How densely can bosons fill a Landau level with some angular momenta forbidden?

Bosons with four flavours occupy one Landau level of the infinite plane, with magnetic length 1, and m is a pair's relative angular momentum. We bound the greatest filling ν, in particles per flux quantum, at which (a) no pair has m = 0 or 1; (b) no pair has m = 0, 1 or 4; (c) no pair has m = 0, 1, 3 or 4.

Ceilings on ν are rounded up, and ratios come from the printed numbers.

The guiding centres Rⱼ have a structure factor s = ⟨|Σⱼ exp(ik·Rⱼ)|²⟩/N ≥ 0, averaged over angles and without the mean density's peak. Write x = k² and [f] = ∫s f exp(−x/2) dx. A particle has on average aₘ = 2ν − 2(−1)ᵐ + [Lₘ] ≥ 0 partners of relative angular momentum m, with Laguerre's Lₘ(x). Swapping a pair's flavours gives (−1)ᵐ, so the SU(4) generators' structure factor, also nonnegative, has moments [Lₘ]′ = 15/2 + (3/4)aₘ for even m and −15/2 − (5/4)aₘ for odd m. A nonnegative function has a nonnegative moment, and adding amplitudes until only ν is left caps ν. Interval arithmetic proves each inequality for all x ≥ 0.

(a) a₀ = a₁ = 0. Laughlin's Π(zᵢ − zⱼ)², in one flavour, reaches ν = 1/2.
W = 0.86L₀ + 0.15L₁ − 0.02L₃ = 0.99 − 0.09x − 0.06x²/2 + 0.02x³/6 ≥ 0

x | 0.5 | 1 | 2 | 4.7 | 7.4 | 10 | 15
W | 0.938 | 0.873 | 0.717 | 0.250 | 0.032 | 0.423 | 4.140

So 0 ≤ [W] + 0.02a₃ = 1.46 − 1.98ν, and ν ≤ 0.7374.

(b) a₀ = a₁ = a₄ = 0. Halperin's state, with powers 6 (like) and 5 (unlike), reaches ν = 4/21.
W = 0.86L₀ + 0.15L₁ − 0.02L₃ = 0.99 − 0.09x − 0.06x²/2 + 0.02x³/6 ≥ 0

x | 0.5 | 1 | 2 | 4 | 6.9 | 7.4 | 10 | 15
W | 0.938 | 0.873 | 0.717 | 0.363 | 0.036 | 0.032 | 0.423 | 4.140

So 0 ≤ [W] + 0.02a₃ = 1.46 − 1.98ν, and ν ≤ 0.7374.

(c) a₀ = a₁ = a₃ = a₄ = 0. Halperin's state, with powers 6 (like) and 5 (unlike), reaches ν = 4/21.
W = 0.86L₀ + 0.15L₁ − 0.02L₃ = 0.99 − 0.09x − 0.06x²/2 + 0.02x³/6 ≥ 0

x | 0.5 | 1 | 2 | 4 | 6.9 | 7.4 | 10 | 15
W | 0.938 | 0.873 | 0.717 | 0.363 | 0.036 | 0.032 | 0.423 | 4.140

So 0 ≤ [W] = 1.46 − 1.98ν, and ν ≤ 0.7374.

Optimized ceilings on ν follow, first from the pair constraints up to a given m, and last with one group of them left out.

Constraints | (a) | (b) | (c) | Time
m ≤ 1 | 1.0001 | – | – | 0.01 s
m ≤ 3 | 0.7288 | – | – | 0.03 s
m ≤ 4 | – | 0.7288 | 0.7288 | 0.03 s
m ≤ 5 | 0.6961 | 0.6961 | 0.6961 | 0.04 s
m ≤ 7 | 0.6948 | 0.6948 | 0.6948 | 0.05 s
m ≤ 11 | 0.6935 | 0.6935 | 0.6935 | 0.07 s
m ≤ 15 | 0.6923 | 0.6923 | 0.6923 | 0.1 s
m ≤ 19 | 0.6922 | 0.6922 | 0.6922 | 0.2 s
m ≤ 19 without aₘ ≥ 0 | 0.7938 | 0.7870 | 0.7135 | –
m ≤ 19 without the flavour channel | 0.6922 | 0.6922 | 0.6922 | –

So the greatest filling lies (a) between 1/2 and 0.6922, a ratio of 1.38; (b) between 4/21 and 0.6922, a ratio of 3.63; (c) between 4/21 and 0.6922, a ratio of 3.63. With pair constraints alone, the relaxations' optima begin with these uncertified amplitudes, where 0 means under 0.0005:

m | 0 | 1 | 2 | 3 | 4 | 5 | 6 | 7 | 8 | 9
(a) aₘ | 0 | 0 | 5.52 | 0 | 0 | 0 | 0 | 5.12 | 4.58 | 0
(b) aₘ | 0 | 0 | 5.52 | 0 | 0 | 0 | 0 | 5.12 | 4.58 | 0
(c) aₘ | 0 | 0 | 5.52 | 0 | 0 | 0 | 0 | 5.12 | 4.58 | 0